Ground-state energy of a 6:1 mixture of point ions with Z = 3 and 4 in 3 dimensions

Classical point ions of the species P and Q, with charges Z = 3 and 4, fill space in the proportions 6:1. The pair energy is Z_i Z_j/r. A rigid background of charge density −1 neutralizes them, so a formula unit takes the volume 22. Bound E₀, the infimum of the energy per formula unit P₆Q over all periodic arrangements, with any cell.

Bounds are rounded outwards (lower ones down, upper ones up). Gaps and other differences come from the printed bounds.

Spread each charge over a ball of radius a. That can only lower the repulsions, and the smeared system's field energy is nonnegative. Undoing the self-energy and the change in the background's attraction leaves −3Z²/(5a) − 2πZa²/5 per particle (Onsager, Lieb and Narnhofer). With one radius for all, the best volume is ΣZ²/ΣZ = 70/22, so a = 0.9124 and E₀ ≥ −69.048 (bounds use the unrounded a). It's better to let each cover just the background that it neutralizes, which gives −0.9Z²/a:
species | a | bound per particle | number
P | 0.89470 | −9.05332 | 6
Q | 0.98475 | −14.62308 | 1
The sum is E₀ ≥ −68.943.

Neutral crystals can coexist as thick slabs, and their energies add. The table gives Ewald energies per particle. It has the pure crystals and the best compounds tried (overall or for this composition), whose free parameters are tuned within a range.
formula | structure type | if unmixed | change | value, at most
P | bcc | – | – | −9.01236
Q | bcc | – | – | −14.55693
PQ | CsCl | −11.78465 | −0.00078 | −11.78543
PQ₂ | MoSi₂ (c/a = 3.13) | −12.70874 | −0.00019 | −12.70893
P₂Q | MoSi₂ (c/a = 3.07) | −10.86055 | −0.00028 | −10.86083
P₃Q | BiF₃ | −10.39850 | 0.0074 | −10.39114
P₆Q | CaB₆ | −9.80444 | 1.4 | −8.43241
The lowest combination with the right composition is 5 P + PQ, with E ≤ −68.632. Here PQ is Pm-3m with a = 1.913, P at (0, 0, 0), Q at (1/2, 1/2, 1/2). This state is 0.311 above the better smearing bound. Overlaps account (from unrounded values) for 21.2% (P–P), 10.1% (P–Q) and under 0.1% (Q–Q), and field energy for the rest.

More generally, replace each pair energy by a smooth h_ij(r) that is no larger. If the matrix of Fourier transforms ĥ_ij(k) is positive semidefinite, the sum of h over all pairs and self-pairs is a sum of squares over k, so keeping k = 0 alone gives E₀ ≥ [Σ n_i n_j ∫(h_ij − v_ij)/22 − Σ n_i h_ii(0)]/2, where n = 6, 1 and v_ij is the true pair energy. A semidefinite program takes h_ij as a Gaussian-smoothed pair energy plus a polynomial in r² times a Gaussian, and interval arithmetic verifies it. Its dual is the relaxed optimum, a set of neighbour shells (uncertified, and counted only above 0.02 neighbours) that no crystal need have. The uniform balls aren't among these functions, which is why a low degree can do worse. The table has the nearest shell of each kind of pair. Gaps are relative to the size of the upper bound.
method | P around P | Q around P | Q around Q | lower bound | gap | seconds (per Gaussian width)
one radius | – | – | – | −69.048 | 0.61% | –
own radii | – | – | – | −68.943 | 0.45% | –
degree 3 | 13.1 at 1.67 | 1.58 at 1.78 | 7.19 at 1.88 | −68.987 | 0.52% | 0.5
degree 7 | 12.2 at 1.65 | 1.22 at 1.74 | 7.27 at 1.82 | −68.835 | 0.30% | 0.96
degree 15 | 10.6 at 1.65 | 2.5 at 1.73 | 7.9 at 2.91 | −68.818 | 0.27% | 2.1
degree 25 | 10.6 at 1.65 | 2.5 at 1.73 | 9.89 at 2.90 | −68.817 | 0.27% | 3.4
So −68.817 ≤ E₀ ≤ −68.632. For comparison, P has 8 P around P at 1.57; PQ has 6 P around P at 1.91, 8 Q around P at 1.66 and 6 Q around Q at 1.91.

Do the species mix? For one species with Z = 1 at density 1, the same method proves an energy ε of at least −1.44811 per particle. By scaling, a fully separated state, whatever its crystals, has E ≥ Σ n Z^(5/3) ε ≥ −68.816, and the pure crystals above give E ≤ −68.631. No trial state here is below −68.816, so the bounds only show that mixing saves at most 0.186 per formula unit.